Gap of an XYZ ferromagnet at its factorizing field on the square lattice with diagonals

Spins ½ sit on the square lattice with diagonals (each site has 4 axial bonds and 4 diagonal bonds). H sums a term h over the bonds: P + (3/2)Q, where P projects on 2|↑↑⟩ − 3|↓↓⟩ and Q on the singlet. Bound the least nonzero level Δ in the limit of large tori.

All bounds are rounded outwards (lower ones down, upper ones up). The percentage width comes from the printed bounds.

In Pauli matrices, h = 5/8 − (63/104)XX′ − (15/104)YY′ − (1/8)ZZ′ − (5/52)(Z + Z′). The two uniform products of |↑⟩ ± (√6/3)|↓⟩ have zero energy, and overlap by 1/5 per site.

Upper bounds. Call one ground state's spin 0 and the orthogonal spin 1. Then h gives 01 the energy 63/52 and 11 the energy 1/13, with amplitude −15/52 for 01 ↔ 10 and −√6/13 for 01 ↔ 11. Waves of a few flips become orthogonal to both ground states on large tori. One flip spread evenly over all sites costs 8 × 12/13 = 96/13. The normalized uniform waves of one flip, two on axial bonds and two on diagonal bonds have the matrix [[96/13,−4√3/13,−4√3/13], [−4√3/13,413/26,−15/13], [−4√3/13,−15/13,443/26]], whose lowest level gives Δ ≤ 7.314. Bloch waves of all configurations within 1, 2 moves of one flip (5, 33 per cell, 0.05 s) give 7.314, 7.310, and 99.0% of the best one's weight is on single flips. Allowing up to 4 moves gains nothing in the first 4 digits.

Lower bounds come from H² ≥ γH. In H², products of disjoint bonds are ≥ 0, and adjacent ones obey {h,h′} ≥ −c(h + h′), with c set by the worse parity sector of three spins:
on ↓↑↑, ↑↓↑, ↑↑↓, ↓↓↓: h + h′ = [[55,−39,0,−24], [−39,78,−39,0], [0,−39,55,−24], [−24,0,−24,72]]/52, {h,h′} = [[1248,−2145,2097,−1800], [−2145,3042,−2145,1872], [2097,−2145,1248,−1800], [−1800,1872,−1800,2592]]/2704, c = 0.2969 ≤ 0.297
Also h ≤ h² ≤ (3/2)h. So each bond is left with γ = 1 − 14 × 0.297 ≈ −3.2, which proves nothing.

Knabe's argument squares the star of bonds at each site, which counts each adjacent pair once and each h² twice. The star of 8 has gap ≥ 1.124. Then each bond is left with γ = 1.124 + 1.124 − 3/2, and Δ ≥ 0.748.
The triangles of bonds have gap 21/13. Square each instead, correct the count of h², and pay c for the adjacent pairs left over. Then the weakest bonds, the diagonal ones, are left with γ = 2 × 21/13 − 3/2 − 10 × 0.297 ≈ −1.2, which proves nothing.

A semidefinite program instead splits H² − γH, sharing out its nearby products and each P and Q among clusters so that every cluster's operator is ≥ 0:
clusters added | shapes so far | unknown weights | Δ ≥ | seconds
three connected sites | 5 | 14 | 1.48 | 0.05
a site with its neighbours and all their mutual bonds | 6 | 53 | 7.19 | 9
loops of 3 and 4 sites | 7 | 57 | 7.19 | 8
all connected sets of 4 | 28 | 240 | 7.19 | 9
all connected sets of 5 | 122 | 1767 | 7.268 | 20
two loops with a common bond, up to 7 sites | 123 | 1781 | 7.269 | 23
Without the products of disjoint bonds, the last row would give 3.57.

So 7.269 ≤ Δ ≤ 7.310, a width of 0.56% of the upper bound.